18 spin-polarized electrons on Haldane's sphere at 2l = 38 with V₃ repulsion

N = 18 spin-polarized electrons share the 39 orbitals of one Landau level on a sphere, a finite shell with l = 19. That is one flux quantum above the value 2l = (7/3) N − 5 of Jain's ν = 3/7 state. With n_m the number of pairs of angular momentum 2l − m (m odd), and Haldane's pseudopotentials V_m as coefficients,
H = n₃.
Bound the ground-state energy E.

Bounds are rounded outwards (lower ones down, upper ones up). Gaps come from the printed numbers.

The 19 numbers n_m ≥ 0 sum to 153. Spread evenly over the pair states they give 14.66, the mean energy of all 6.2×10¹⁰ states. The occupations 111000000000011111111111100000000000111 of the L_z orbitals give E ≤ 9.01. An unrestricted determinant (0.4 s) gives E ≤ 8.77. Gaps to the best upper bound are given as shares of the 5.89 gained below that mean.

Minimizing ⟨H⟩ over mean n_m, under conditions that every state obeys, bounds E from below. The rank-k density multipole has the square G_k = 18 + 2 Σ R_k(m) n_m ≥ 0, where the 6j symbol in R_k(m) = 39(−1)^m{19 19 38−m; 19 19 k} makes it a polynomial in x = (38 − m)(39 − m)/760 − 1: R₁ = x, R₂ = (2280 x² + 3 x − 760)/1517.
The G_k with k ≤ 38 leave the bound at the trivial 0. So does the full linear program (0.2 s), which leaves a gap of 149%.

For cubic O, O†O + OO† has no three-body part, so it constrains the n_m too. Its positivity for O = a†a†a† (T1: 53 blocks up to 7×7, 0.1 s) gives 1.76 (gap 119%). Adding O = a†a†a (T2: 57 blocks up to 19×19, 0.5 s) gives 4.70 (gap 69%). In all, 4.70 ≤ E ≤ 8.77, with the lower bound from the run with T2, whose own certificate isn't printed.

The mean n_m for m ≤ 19 at each optimum, and the structure factor from all the unrounded n_m (uncertified):
m | x | spread evenly | linear program | + T1, T2 | best trial
1 | 0.85 | 15.49 | 20.08 | 13.34 | 15.11
3 | 0.66 | 14.66 | 0 | 4.70 | 8.77
5 | 0.48 | 13.83 | 11.81 | 22.43 | 12.57
7 | 0.31 | 13.01 | 7.65 | 10.98 | 13.20
9 | 0.14 | 12.18 | 25.62 | 18.50 | 15.60
11 | −0.01 | 11.36 | 16.55 | 13.06 | 14.49
13 | −0.14 | 10.53 | 9.86 | 6.61 | 12.76
15 | −0.27 | 9.70 | 20.23 | 9.39 | 11.14
17 | −0.39 | 8.88 | 8.86 | 9.58 | 8.70
19 | −0.50 | 8.05 | 1.79 | 6.00 | 6.53
G_k/18 for k = 1, …, 12, linear program: 0, 0, 0.34, 3.26, 0, 0, 0, 0, 0, 0.73, 0, 0.60.
+ T1, T2: 0.01, 0.07, 0.21, 0.78, 1.54, 0.64, 0.47, 0.34, 0.27, 0.34, 0.49, 0.77.
Best trial: 0.06, 0.20, 0.28, 1.75, 0.39, 0.46, 0.41, 0.42, 0.46, 0.52, 0.59, 0.67.

Adding ⟨H⟩ ≤ 8.77 and extremizing each quantity proves that every ground state has 9.73 ≤ ⟨n₁⟩ ≤ 18.34, 1.49 ≤ ⟨G₄⟩ ≤ 44.15 and G₁ ≤ 23.2. As L(L + 1) = 380 G₁, its angular momentum is L ≤ 93, out of a possible 189.